A conformal image of the disc, of degree 13 and with twofold symmetry

The region is the image of |z| < 1 under f = z + z³/3 + 2z⁵/15 + 2z⁷/21 + 2z⁹/27 + z¹¹/33 + z¹³/39. Bound the lowest eigenvalue λ of the continuum −∇² with a hard wall.

Bounds are rounded outwards (lower ones down, upper ones up). Gaps and percentages come from the printed bounds.

Here f′ = 1 + z² + 2z⁴/3 + 2z⁶/3 + 2z⁸/3 + z¹⁰/3 + z¹²/3. As (1 − z²)f′ = 1 − z⁴/3 − z¹⁰/3 − z¹⁴/3 has a positive real part, f is close-to-convex and so one-to-one (Kaplan). Pulled back to the disc, with z = r exp(iθ), the problem is −∇²ψ = λ|f′|²ψ. The area is π(1 + 1/3 + 4/45 + 4/63 + 4/81 + 1/99 + 1/117) ≤ 1.55375π, so with j = 2.4048255…, Faber–Krahn gives λ ≥ j²/1.55375 ≥ 3.722. The trial state 1 − r² gives λ ≤ 1/(1/6 + 1/60 + 2/945 + 1/1134 + 2/4455 + 1/15444 + 1/24570) ≤ 5.351. The torsion function solves −∇²w₁ = |f′|² term by term:

source | term of w₁ | ∫source×w₁/π
1 | (1 − r²)/4 | 0.153119
r⁴ | (1 − r⁶)/36 | 0.027366
4r⁸/9 | (1 − r¹⁰)/225 | 0.005048
4r¹²/9 | (1 − r¹⁴)/441 | 0.002767
4r¹⁶/9 | (1 − r¹⁸)/729 | 0.001750
r²⁰/9 | (1 − r²²)/4356 | 0.000302
r²⁴/9 | (1 − r²⁶)/6084 | 0.000221
2r² × cos 2θ | (r² − r⁴)/6 × cos 2θ | 0.020121
4r⁶/3 × cos 2θ | (r² − r⁸)/45 × cos 2θ | 0.005644
8r¹⁰/9 × cos 2θ | 2(r² − r¹²)/315 × cos 2θ | 0.002081
8r¹⁴/9 × cos 2θ | 2(r² − r¹⁶)/567 × cos 2θ | 0.001324
4r¹⁸/9 × cos 2θ | (r² − r²⁰)/891 × cos 2θ | 0.000459
2r²²/9 × cos 2θ | (r² − r²⁴)/2574 × cos 2θ | 0.000168
4r⁴/3 × cos 4θ | (r⁴ − r⁶)/15 × cos 4θ | 0.002798
4r⁸/3 × cos 4θ | (r⁴ − r¹⁰)/63 × cos 4θ | 0.001563
8r¹²/9 × cos 4θ | 2(r⁴ − r¹⁴)/405 × cos 4θ | 0.000667
4r¹⁶/9 × cos 4θ | (r⁴ − r¹⁸)/693 × cos 4θ | 0.000232
4r²⁰/9 × cos 4θ | (r⁴ − r²²)/1053 × cos 4θ | 0.000171
4r⁶/3 × cos 6θ | (r⁶ − r⁸)/21 × cos 6θ | 0.001058
4r¹⁰/3 × cos 6θ | (r⁶ − r¹²)/81 × cos 6θ | 0.000674
4r¹⁴/9 × cos 6θ | (r⁶ − r¹⁶)/495 × cos 6θ | 0.000156
4r¹⁸/9 × cos 6θ | (r⁶ − r²⁰)/819 × cos 6θ | 0.000115
4r⁸/3 × cos 8θ | (r⁸ − r¹⁰)/27 × cos 8θ | 0.000413
2r¹²/3 × cos 8θ | (r⁸ − r¹⁴)/198 × cos 8θ | 0.000143
4r¹⁶/9 × cos 8θ | (r⁸ − r¹⁸)/585 × cos 8θ | 0.000070
2r¹⁰/3 × cos 10θ | (r¹⁰ − r¹²)/66 × cos 10θ | 0.000066
2r¹⁴/3 × cos 10θ | (r¹⁰ − r¹⁶)/234 × cos 10θ | 0.000048
2r¹²/3 × cos 12θ | (r¹² − r¹⁴)/78 × cos 12θ | 0.000023

The last column adds up to m₁ ≤ 0.22857. The disc with the same torsional rigidity πm₁ has a lower level (Kohler-Jobin), so λ ≥ j²/√(8m₁) ≥ 4.2767. Iterate −∇²wₙ₊₁ = |f′|²wₙ exactly, with mₙ = ∫|f′|²wₙ/π and m₀ = area/π. Then wₙ has the energy m₂ₙ₋₁/m₂ₙ, an upper bound, and the variance m₂ₙ₋₂/m₂ₙ − (m₂ₙ₋₁/m₂ₙ)². From below, Payne–Rayner's (∫ψ)² ≥ (4π/λ)∫ψ² gives λ²ⁿ⁺¹ ≥ 4/m₂ₙ, and Temple can use λ₂ ≥ 7.44, twice Faber–Krahn's bound (Krahn–Szegő).

n | m₂ₙ₋₁ | m₂ₙ | variance | Payne–Rayner | Temple | upper | Temple's gap/upper | time so far
1 | 0.228566 | 0.0444930 | 8.53 | 4.4797 | 1.432 | 5.138 | 72% | 9 ms
2 | 0.00896812 | 0.00182271 | 0.202 | 4.6587 | 4.840 | 4.921 | 1.6% | 60 ms
3 | 0.000371423 | 7.57572×10⁻⁵ | 0.0224 | 4.7278 | 4.8939 | 4.90281 | 0.18% | 0.2 s

The best mixtures of the first two, three and four iterates put λ in [4.859, 4.908], [4.8987, 4.9002] and [4.900034, 4.900040]. Against the last upper bound, Faber–Krahn is 24% too low, and Kohler-Jobin 13%.